Building the Kantorovich potential of three electrons on 8 sites of a face-centred cubic lattice

A finite lattice model has three electrons, at most one per site. With coordinates in units of 1/√2, the sites are A (0,1,0), B (1,1,1), C (0,2,1), D (2,2,1), E (1,3,1), F (0,1,2), G (1,2,2), H (0,0,3). The Coulomb pair energy 100/r is rounded to w = 100, 71, 58, 50, 45, 41, 38 at squared distances r² = 1, 2, 3, 4, 5, 6, 7. The mean occupations are ρ = A 0.5, B 0.5, C 0.2, D 0.55, E 0.3, F 0.25, G 0.35, H 0.35. A plan is a mixture of configurations (lists of occupied sites) with these means, and V is the least mean repulsion of any plan. No quantum state with these occupations has less.

The pair energies are
    B   C   D   E   F   G   H
A 100 100  58  58  71  58  45
B     100 100  71 100 100  58
C          71 100 100 100  50
D             100  58 100  41
E                  58 100  38
F                     100 100
G                          58

Given any potential u on the sites, call a configuration's repulsion minus its sum of u its net energy. If c is the lowest of the 56 net energies, averaging gives V ≥ c + Σ u_i ρ_i. Start from the Fermi–Amaldi potential, 2/3 of Σ_{j≠i} w_ij ρ_j, rounded: u = A 115, B 151, C 164, D 125, E 135, F 150, G 153, H 94. The lowest is CDH, with c = 162 − 164 − 125 − 94 = −221, so V ≥ −221 + 399 = 178.

If every lowest configuration has at most k electrons in a set S, but ρ(S) > k, raising u on S by δ gains δ(ρ(S) − k), until a fuller configuration ties. Each step scans many sets for an S with a large gain. It lists the configurations that are lowest, then one that ties with them soonest and its present net energy.
1. S = ABDG has ρ = 1.9 but gets 1 from CDH. ADF has 2 there, at 187 − 115 − 125 − 150 = −203, so δ = 18. Now u = (133, 169, 164, 143, 135, 150, 171, 94), c = −239, V ≥ 194.2.
2. S = BDEG has ρ = 1.7 but gets 1 from ADF, CDH. ADG has 2 there, at 216 − 133 − 143 − 171 = −231, so δ = 8. Now u = (133, 177, 164, 151, 143, 150, 179, 94), c = −247, V ≥ 199.8.
3. S = ABC has ρ = 1.2 but gets 1 from ADF, ADG, BEH, CDH. ABG has 2 there, at 258 − 133 − 177 − 179 = −231, so δ = 16. Now u = (149, 193, 180, 151, 143, 150, 179, 94), c = −263, V ≥ 203.
4. S = BCDEFG has ρ = 2.15 but gets 2 from ABG, ADF, ADG, BEH, CDH. BEF has 3 there, at 229 − 193 − 143 − 150 = −257, so δ = 6. Now u = (149, 199, 186, 157, 149, 156, 185, 94), c = −275, V ≥ 203.9.
5. S = BD has ρ = 1.05 but gets 1 from ABG, ADF, ADG, BEF, BEH, CDH. BCD has 2 there, at 271 − 199 − 186 − 157 = −271, so δ = 4. Now u = (149, 203, 186, 161, 149, 156, 185, 94), c = −279, V ≥ 204.1.

The lowest configurations can now be mixed into ρ, and such a plan attains the bound:
probability | configuration | repulsion | sum of u
0.2 | ADG | 58 + 58 + 100 = 216 | 495
0.2 | BEH | 71 + 58 + 38 = 167 | 446
0.15 | ABG | 100 + 58 + 100 = 258 | 537
0.15 | ADF | 58 + 71 + 58 = 187 | 466
0.15 | CDH | 71 + 50 + 41 = 162 | 441
0.1 | BEF | 71 + 100 + 58 = 229 | 508
0.05 | BCD | 100 + 100 + 71 = 271 | 550
Hence V = 0.2·216 + 0.2·167 + 0.15·258 + 0.15·187 + 0.15·162 + 0.1·229 + 0.05·271 = 204.1, which is 95.12 below the mean field, Σ_{i<j} w_ij ρ_i ρ_j ≈ 299.22. Relative to that 95.12, the gap was 27% initially, 10% after step 1, 1.2% after step 3 and 0.21% after step 4.

Since c doesn't depend on ρ, the same u is a tangent bound for every other density:
charge moved | tangent bound | exact | an optimal plan
0.05 from C to G | 204.1 − 0.05·1 = 204.05 | 204.7 | 0.25 ADG + 0.2 BEH + 0.15 ADF + 0.1 ABG + 0.1 BEF + 0.1 CDH + 0.05 BCD + 0.05 BGH
0.2 from F to B | 204.1 + 0.2·47 = 213.5 | 215.65 | 0.3 BEH + 0.2 ADG + 0.2 BCD + 0.15 ABG + 0.05 ABD + 0.05 ADF + 0.05 ADH
0.25 from B to F | 204.1 − 0.25·47 = 192.35 | 196.45 | 0.25 BEF + 0.2 AGH + 0.15 ADF + 0.15 ADG + 0.15 CDH + 0.05 CDF + 0.05 DEF
0.35 from G to D | 204.1 − 0.35·24 = 195.7 | 207.85 | 0.25 ADF + 0.25 ADH + 0.2 BCD + 0.2 BDE + 0.1 BEH